Borromean windows of AABC and its parts, in soft-core wells

Particles move in the three-dimensional continuum at zero total momentum, with H = Σkᵢpᵢ² + gΣxᵢⱼ v(rᵢⱼ), p = −i∇ and v(r) = 1.5 exp(−(r/0.7)²) − exp(−r²). Here k = ħ²/2m is 1/10 for A, 1/5 for B and 1 for C, and x is 0.67 for AA, 1 for AB, 3.7 for AC and 4 for BC. Like particles are bosons. For AAB, AAC, ABC and AABC, numbered as written, bound the critical g above which H has negative spectrum. Which can be bound while none of their parts is?

Bounds are rounded outwards (lower ones down, upper ones up), which can only narrow a proved window. The table's ratios come from the printed bounds, and are also rounded outwards.

Counting nodes at zero energy shows that p² + gv first binds at g₀ ∈ [7.2314, 7.2315]. So a pair binds at g₀(kᵢ + kⱼ)/x, which is in [2.158, 2.159] for AA, [2.169, 2.170] for AB, [2.149, 2.150] for AC and [2.169, 2.170] for BC.
If the kinetic energy T is at least Σaᵢⱼpᵢⱼ², with each pᵢⱼ conjugate to rᵢⱼ, then H ≥ 0 for g ≤ g₀ min(a/x). The naive shares (kᵢ + kⱼ)/(number of bodies − 1) drop each pair's overall motion, and Hall and Post's (kᵢ + kⱼ)(mᵢ + mⱼ)/Σm do not. Better still, take a simplex with squared edges Dᵢⱼ, put (Dⱼₗ − Dᵢₗ)/2Dᵢⱼ of each spectator's pₗ into pᵢⱼ, match T whenever pᵢ = −pⱼ and the rest vanish, and tune D until a is nearly proportional to x. Shares and their equations are exact rationals, used unrounded, and decimals of a/x are rounded down. In the other direction, a trial state has negative energy above g = ⟨T⟩/⟨−Σxv⟩.

AAB. For AA and AB, the naive a/x = (0.1492, 3/20) gives 1.078, and Hall and Post's (0.2388, 0.1800) gives 1.301. Edges D₁₂ = 14 and D₁₃ = 17 give p₁₂ = (p₁ − p₂)/2 and p₁₃ = (p₁ − p₃)/2 + (3/34)p₂. Matching needs
a₁₂ + 0.3391 a₁₃ ≈ 0.2
(1/4) a₁₂ + 1.3460 a₁₃ ≈ 0.3
so T ≈ 0.1328 p₁₂² + 0.1982 (p₁₃² + p₂₃²). Now a/x ≥ (0.1981, 0.1982), and nothing binds up to 1.432.

AAC. For AA and AC, the naive a/x = (0.1492, 0.1486) gives 1.074, and Hall and Post's (0.2842, 0.1557) gives 1.125. Edges D₁₂ = 10 and D₁₃ = 21 give p₁₂ = (p₁ − p₂)/2 and p₁₃ = (p₁ − p₃)/2 + (11/42)p₂. Matching needs
a₁₂ + 0.1134 a₁₃ ≈ 0.2
(1/4) a₁₂ + 1.5805 a₁₃ ≈ 1.1
so T ≈ 0.1233 p₁₂² + 0.6765 (p₁₃² + p₂₃²). Now a/x ≥ (0.1840, 0.1828), and nothing binds up to 1.321.

ABC. For AB, AC and BC, the naive a/x = (3/20, 0.1486, 3/20) gives 1.074, and Hall and Post's (9/32, 0.2043, 0.1125) gives only 0.813. Edges D₁₂ = 33, D₁₃ = 58 and D₂₃ = 62 give p₁₂ = (p₁ − p₂)/2 + (2/33)p₃, p₁₃ = (p₁ − p₃)/2 + (1/4)p₂ and p₂₃ = (p₂ − p₃)/2 + (25/124)p₁. Matching needs
a₁₂ + (1/16) a₁₃ + 0.0890 a₂₃ ≈ 0.3
0.1931 a₁₂ + a₁₃ + 0.4923 a₂₃ ≈ 1.1
0.3143 a₁₂ + (9/16) a₁₃ + a₂₃ ≈ 1.2
so T ≈ 0.1898 p₁₂² + 0.6942 p₁₃² + 0.7498 p₂₃². Now a/x ≥ (0.1898, 0.1876, 0.1874), and nothing binds up to 1.355.

AABC. For AA, AB, AC and BC, the naive a/x = (0.09950, 1/10, 0.09909, 1/10) gives 0.716, and Hall and Post's (0.2296, 0.1730, 0.1257, 0.06923) gives only 0.500. Edges D₁₂ = 39, D₁₃ = 48, D₁₄ = 79 and D₃₄ = 86 give p₁₂ = (p₁ − p₂)/2, p₁₃ = (p₁ − p₃)/2 + (3/32)p₂ + (7/96)p₄, p₁₄ = (p₁ − p₄)/2 + (20/79)p₂ + (19/79)p₃ and p₃₄ = (p₃ − p₄)/2 + (31/172)(p₁ + p₂). Matching needs
a₁₂ + 0.3301 a₁₃ + 0.1219 a₁₄ ≈ 0.2
(1/4) a₁₂ + 1.3525 a₁₃ + 0.0675 a₁₄ + 0.1023 a₃₄ ≈ 0.3
(1/4) a₁₂ + 0.1828 a₁₃ + 1.5673 a₁₄ + 0.4627 a₃₄ ≈ 1.1
0.6565 a₁₃ + 1.0967 a₁₄ + a₃₄ ≈ 1.2
so T ≈ 0.09272 p₁₂² + 0.1375 (p₁₃² + p₂₃²) + 0.5078 (p₁₄² + p₂₄²) + 0.5528 p₃₄². Now a/x ≥ (0.1383, 0.1375, 0.1372, 0.1381), and nothing binds up to 0.992.

Sums of correlated Gaussians (their number and time in brackets) give upper bounds. The last column is the critical g relative to the g at which one of the cluster's pairs first binds, so it is at most 1.
cluster | critical g ≥ | ≤, small basis | ≤, large basis | ratio
AAB | 1.432 | 1.735 (8, 0.2 s) | 1.714 (32, 1.4 s) | [0.663, 0.795]
AAC | 1.321 | 1.597 (8, 0.2 s) | 1.585 (32, 1.8 s) | [0.614, 0.738]
ABC | 1.355 | 1.665 (8, 0.2 s) | 1.630 (32, 0.7 s) | [0.630, 0.759]
AABC | 0.992 | 1.285 (10, 0.4 s) | 1.265 (48, 7.1 s) | [0.461, 0.589]
AAB is bound with no bound part for 1.714 < g ≤ 2.158. AAC is bound with no bound part for 1.585 < g ≤ 2.149. ABC is bound with no bound part for 1.630 < g ≤ 2.149. AABC is bound with no bound part for 1.265 < g ≤ 1.321.